Ten strictly correlated electrons in a Gaussian cloud with a Gaussian core

In continuous three-dimensional space, ten electrons have a density ρ that is the sum of a part ∝ exp(−r²), holding 2, and a part ∝ exp(−r²/25), holding 8. Pairs at distance d repel with w = 1/d. V is the least mean repulsion of any plan, a joint distribution of the 10 positions with density ρ.

Bounds on V are rounded outwards (lower ones down, upper ones up), and percentages come from the printed numbers unless stated otherwise. Each ⟨1/r⟩_k is rounded up.

A simple plan puts electron k in the k-th concentric shell of unit charge, in a random direction. By Newton's theorem it sees the inner ones as central charges, so V ≤ Σ(k − 1)⟨1/r⟩_k ≤ 1·0.751 + 2·0.443 + 3·0.293 + 4·0.234 + 5·0.199 + 6·0.172 + 7·0.150 + 8·0.130 + 9·0.103 ≤ 8.50.

Upper bounds. The mean number N(r) within r is 1, 2, … at r = 1.05, 1.72, 2.94, 3.89, 4.68, 5.44, 6.23, 7.17, 8.47. Cut ρ into 2000 thin shells of equal weight, deal them into 200 equally likely configurations, optimize each one's angles and rotate it at random. Placing electrons at N(r) = t, 1 + t, 2 + t, … for 0 < t < 1 gives V ≤ 7.3195, the zigzag t, 2 − t, 2 + t, 4 − t, 4 + t, … gives 7.2739, and annealing the deal gives 7.2684 (7 s).

Lower bounds. Suppose w ≥ g = u(r) + u(r′) + Σ_{l≤L} K_l(r, r′) P_l(cos θ) at all radii and mutual angles θ, where each kernel K_l is positive semidefinite. Summed over all pairs and self-pairs, its term is a sum of squared multipole moments, which average at least those of ρ (zero for l > 0). So V ≥ 9∫ρu + ½∬ρρK₀ − ½Σ∫ρK_l(r, r). A semidefinite program finds g in 18 radial splines, and interval arithmetic checks it everywhere, lowering it slightly where needed. Gaps to the best plan are relative to its repulsion:
L | unknowns | V ≥ | gap | time | g at r = r′ = 4.7
0 | 171 | 5.8782 | 19% | 5 s | 0.106
1 | 342 | 7.1133 | 2.1% | 9 s | 0.149 + 0.058 cos θ
2 | 513 | 7.2424 | 0.36% | 10 s | 0.162 + 0.078 cos θ + 0.023 P₂
3 | 684 | 7.2589 | 0.13% | 9 s | 0.168 + 0.088 cos θ + 0.034 P₂ + 0.008 P₃
4 | 855 | no gain | 0.13% | 12 s | 0.167 + 0.088 cos θ + 0.034 P₂ + 0.008 P₃
Terms of g under 0.0005 in size are left out.

So 7.2589 ≤ V ≤ 7.2684. What follows is uncertified. In the best plan, multipole fluctuations account for 5% of the unrounded gap (l = 0), 7% (l = 1), 10% (l = 2) and 11% (l = 3). The rest is any other l, w − g on the plan's pairs, and discretization.

The bound's derivative approximates the Kantorovich potential v = δV/δρ; a trap −v would balance the repulsion. The last three columns are averages over the best plan, for an electron at r and for the count within r:
r | N(r) | ρ | v − v(11) | r² × outward force | distance to nearest neighbour | count's variance
0.53 | 0.20 | 0.28 | 1.87 | 0.07 | 2.1 | 0.16
0.83 | 0.61 | 0.19 | 1.79 | 0.22 | 1.9 | 0.24
1.4 | 1.59 | 0.061 | 1.59 | 0.71 | 2.1 | 0.24
2.4 | 2.56 | 0.010 | 1.24 | 1.77 | 2.6 | 0.26
3.5 | 3.55 | 0.0070 | 0.945 | 2.89 | 3.6 | 0.37
4.3 | 4.50 | 0.0055 | 0.772 | 3.66 | 4.1 | 0.25
5.1 | 5.55 | 0.0041 | 0.625 | 4.47 | 4.6 | 0.49
5.8 | 6.47 | 0.0030 | 0.513 | 5.06 | 5.0 | 0.57
6.6 | 7.42 | 0.0020 | 0.402 | 5.64 | 5.7 | 0.68
7.6 | 8.39 | 0.0011 | 0.283 | 6.28 | 6.3 | 0.38
9.3 | 9.40 | 0.00036 | 0.123 | 7.12 | 7.6 | 0.44
11 | 9.83 | 9.1×10⁻⁵ | 0 | 7.62 | 8.9 | 0.14

How closely the rounded series for g follow w at r = r′ = 4.7 (rounded and not yet lowered, they can slightly exceed it):
θ | w | L = 1 | L = 2 | L = 4
15° | 0.815 | 0.205 | 0.258 | 0.289
30° | 0.411 | 0.199 | 0.244 | 0.267
45° | 0.278 | 0.190 | 0.223 | 0.236
60° | 0.213 | 0.178 | 0.198 | 0.203
75° | 0.175 | 0.164 | 0.173 | 0.173
90° | 0.150 | 0.149 | 0.151 | 0.150
105° | 0.134 | 0.134 | 0.133 | 0.133
120° | 0.123 | 0.120 | 0.120 | 0.122
150° | 0.110 | 0.099 | 0.109 | 0.109
180° | 0.106 | 0.091 | 0.107 | 0.105

Each program's dual is a relaxed pair distribution. In any plan 10 + 2⟨Σ_{i<j} P_l(cos θ)⟩ is a mean square, but these distributions need to keep it nonnegative only for l ≤ L:
l | L = 1 | L = 2 | L = 4 | plan
1 | 0.1 | 0.1 | 0.1 | 0.2
2 | −28 | 2.3 | 1.9 | 1.5
3 | 20 | −16 | 4 | 4
4 | 34 | 40 | 22 | 25
5 | −2.8 | −4 | 18 | 10
6 | −1.8 | 20 | 4 | 7

Some of the plan's configurations, as radii and angles from the outermost, with their repulsion before rounding:
8.5 at 0°, 7.9 at 89°, 7.7 at 95°, 5.9 at 88°, 4.8 at 130°, 4.4 at 149°, 2.8 at 49°, 2.5 at 56°, 1.8 at 99°, 0.42 at 119°: repulsion 7.30
11 at 0°, 7.4 at 96°, 6.8 at 111°, 5.8 at 78°, 4.6 at 156°, 4.5 at 106°, 3.1 at 33°, 2.8 at 68°, 1.4 at 119°, 0.62 at 82°: repulsion 7.23
8.9 at 0°, 8.7 at 95°, 6.3 at 93°, 6.1 at 130°, 5.3 at 88°, 3.8 at 155°, 3.5 at 56°, 2.5 at 49°, 1.2 at 104°, 0.77 at 95°: repulsion 7.28
13 at 0°, 7.7 at 123°, 6.6 at 114°, 5.1 at 73°, 4.8 at 62°, 4.7 at 139°, 4.0 at 46°, 1.8 at 126°, 1.4 at 107°, 0.89 at 46°: repulsion 7.18
9.7 at 0°, 9.1 at 99°, 5.8 at 92°, 5.7 at 91°, 5.6 at 128°, 3.7 at 156°, 3.6 at 52°, 2.8 at 50°, 1.0 at 97°, 0.92 at 96°: repulsion 7.24